Model of an ion on sidebands of two modes with a Stark term: lowest level of a sector

A doublet (σz = ±1, σ₊ = σ₋† = |↑⟩⟨↓|) couples to untruncated oscillators a and b. In units of a's quantum,
H = a†a + b†b + σz + 0.25σz a†a + 0.25(a²σ₊ + a†²σ₋) + 0.8(b†σ₊ + bσ₋).
Enclose the lowest energy E among the states that H connects to |0,0,↑⟩ (no quanta in a, none in b).

Bounds are rounded outwards (lower ones down, upper ones up). Gaps, misses and percentage errors come from the printed numbers.

bσ₋ annihilates |0,0,↑⟩, and a†²σ₋ and b†σ₊ alternately generate |0,0,↑⟩, |2,0,↓⟩, |2,1,↑⟩, |4,1,↓⟩, |4,2,↑⟩, …. In this chain d(n) = ⟨n|H|n⟩ and β(n) = ⟨n−1|H|n⟩², counting sites from 0.
|2j,j,↑⟩: d(2j) = 2j + j + 1 + 0.25(2j) = 3.5j + 1, β(2j) = 0.64j.
|2j+2,j,↓⟩: d(2j+1) = (2j+2) + j − 1 − 0.25(2j+2) = 2.5j + 0.5, β(2j+1) = 0.0625(2j+2)(2j+1).
Thus d = 1, 0.5, 4.5, 3, 8, 5.5, 11.5, 8, … and β = 0, 0.125, 0.64, 0.75, 1.28, 1.875, 1.92, 3.5, ….

For any weight q > 0, a link can lower the energy by at most qψ(n)² + (β/q)ψ(n−1)², by a completed square. So H ≥ diag R, with R(n) = d(n) − q(n) − β(n+1)/q(n+1) and q(0) = 0. The weights q(2j) = 2.5j and q(2j+1) = 0.125(2j+2) give
R(2j) = 3.5j + 1 − 2.5j − 0.5(2j+1) = 0.5,
R(2j+1) = 2.5j + 0.5 − 0.125(2j+2) − 0.256 = 2.25j − 0.006.
So R = 0.5, −0.006, 0.5, 2.244, 0.5, … and E ≥ R(1) = −0.006.

Now keep sites 0 to 4 exact. For the tail, q(2j) = 3.2j and q(2j+1) = 0.625(2j+2) give
R(2j) = 3.5j + 1 − 3.2j − 0.1(2j+1) = 0.1j + 0.9,
R(2j+1) = 2.5j + 0.5 − 0.625(2j+2) − 0.2 = 1.25j − 0.95.
Beyond site 4, R(n) ≥ R(6) = 1.2 ≥ x = 0.187, so there the pivots of H − x, eliminated inwards by p(n) = d(n) − x − β(n+1)/p(n+1), are at least q(n). From q(5) = 3.75, rounding down:
p(4): 7.813 − 1.875/3.75 → 7.313
p(3): 2.813 − 1.28/7.313 → 2.637
p(2): 4.313 − 0.75/2.637 → 4.028
p(1): 0.313 − 0.64/4.028 → 0.154
p(0): 0.813 − 0.125/0.154 → 0.001
All are positive, so E ≥ 0.187. The state ψ = (9, −20, 4, −1) has Σψ² = 498 and Σdψ² = 81 + 200 + 72 + 3 = 356, and the links subtract 2(180√0.125 + 80√0.64 + 4√0.75) ≥ 262.2, so ⟨H⟩ ≤ (356 − 262.2)/498 ≤ 0.189.

The coupling lowers the level by S = d(1) − E ≈ 0.313. Each row is a separate certificate, whose pivots keep more digits than the worked ones.
last site kept | lower (pivots) | upper (chain cut there) | gap/S | time
1 | 0.15 | 0.32 | 0.54 | 3 ms
2 | 0.1868 | 0.1959 | 0.029 | 3 ms
3 | 0.18722 | 0.18788 | 0.0021 | 2 ms
4 | 0.187314 | 0.187354 | 1.3e-4 | 2 ms
5 | 0.1873253 | 0.1873265 | 3.8e-6 | 2 ms
6 | 0.187325505 | 0.187325569 | 2.0e-7 | 2 ms

The bound −0.006 misses by 62% of S, of which 53% is ⟨R⟩ − R(1) and 47% the dropped squares. Uncertified, ⟨a†a⟩ ≈ 1.70, ⟨b†b⟩ ≈ 0.0356 and ⟨σz⟩ ≈ −0.629.

Second-order perturbation theory about site 1 gives 0.5 − 0.125/0.5 − 0.64/4 ≈ 0.090, which is too low by 31% of S.

With the couplings scaled by λ, new round weights, and the miss and S taken from each row's upper bound:
λ | bound from the least R | E | its miss/S
0.25 | 0.4590 | [0.4751, 0.4752] | 65%
0.5 | 0.3700 | [0.4074, 0.4075] | 41%
1.5 | −0.595 | [−0.114, −0.113] | 79%
2 | −1.524 | [−0.491, −0.490] | 104%
3 | −3.88 | [−1.56, −1.55] | 114%